A Coulomb centre in an anisotropic trap

(a) A particle in three dimensions has H = p₁² + p₂² + (9/4)p₃² − 4/r + x²/4 + y²/16 + z²/16, with ħ = 1 and momenta p₁, p₂, p₃ along x, y, z. Enclose its lowest energy E₀.
(b) As in (a), with H = p₁² + p₂² + (9/4)p₃² − 4/r + x² + y²/16 + z²/16.

Bounds are rounded outwards (lower ones down, upper ones up). Gaps and percentages come from the rounded numbers as printed.

(a) Split the coefficient of pᵢ² as sᵢ² + tᵢ². Expanding Σ‖(sᵢ∂ᵢ + κxᵢ/r)ψ‖² ≥ 0 gives Σsᵢ²pᵢ² ≥ (κ/r)Σsᵢ(1 − xᵢ²/r²) − κ², and the last sum is at least that of the two smallest sᵢ, so κ can be set to cancel the Coulomb term. The rest of each kinetic term goes to the trap, as t²p² + w²x² ≥ tw.

All of the kinetic energy: s = (1, 1, 3/2) needs κ = 4/(1 + 1) = 2, so E₀ ≥ −4.

A share for each axis: s = (1, 1, 6/5) leaves t = (0, 0, 9/10), and needs κ = 4/(1 + 1) = 2, so E₀ ≥ −4 + 9/40 = −151/40 > −3.78.

A radial state sees the averages over the axes, (17/12)(−∇² + V) with V = 3r²/34 − 48/(17r); call the bracket's lowest level ε. The state ψ = e^(−ar) has ⟨rⁿ⁺¹⟩/⟨rⁿ⟩ = (n + 3)/(2a), and kinetic energy a². So ⟨−∇² + V⟩ = a² + 9/(34a²) − 48a/17, which has a minimum near a = 1.49, and a = 3/2 gives ε ≤ 9/4 + 2/17 − 72/17 = −127/68 < −1.86. Hence, from the unrounded value, E₀ ≤ (17/12)ε ≤ −127/48 < −2.64.

So −3.78 ≤ E₀ ≤ −2.64, a gap of 35% of the kinetic energy (3.24). Numerically (uncertified) E₀ ≈ −2.848. On the same scale the lower bounds −4.00 and −3.78 miss it by 36% and 29%, and the upper by 6.4%.

(b) All of the kinetic energy: s = (1, 1, 3/2) needs κ = 4/(1 + 1) = 2, so E₀ ≥ −4.

One share for all axes: s = (24/25, 24/25, 36/25) leaves t = (7/25, 7/25, 21/50), and needs κ = 4/(24/25 + 24/25) = 25/12, so E₀ ≥ −625/144 + 7/25 + 7/100 + 21/200 = −13987/3600 > −3.89.

A share for each axis: s = (24/25, 1, 6/5) leaves t = (7/25, 0, 9/10), and needs κ = 4/(24/25 + 1) = 100/49, so E₀ ≥ −10000/2401 + 7/25 + 9/40 > −3.66.

A radial state sees the averages over the axes, (17/12)(−∇² + V) with V = 9r²/34 − 48/(17r); call the bracket's lowest level ε. The state ψ = e^(−ar) has ⟨rⁿ⁺¹⟩/⟨rⁿ⟩ = (n + 3)/(2a), and kinetic energy a². So ⟨−∇² + V⟩ = a² + 27/(34a²) − 48a/17, which has a minimum near a = 1.60, and a = 5/3 gives ε ≤ 25/9 + 243/850 − 80/17 = −739/450 < −1.64. Hence, from the unrounded value, E₀ ≤ (17/12)ε ≤ −12563/5400 < −2.32.

So −3.66 ≤ E₀ ≤ −2.32, a gap of 38% of the kinetic energy (3.53). Numerically (uncertified) E₀ ≈ −2.649. On the same scale the lower bounds −4.00, −3.89 and −3.66 miss it by 38%, 35% and 29%, and the upper by 9.3%.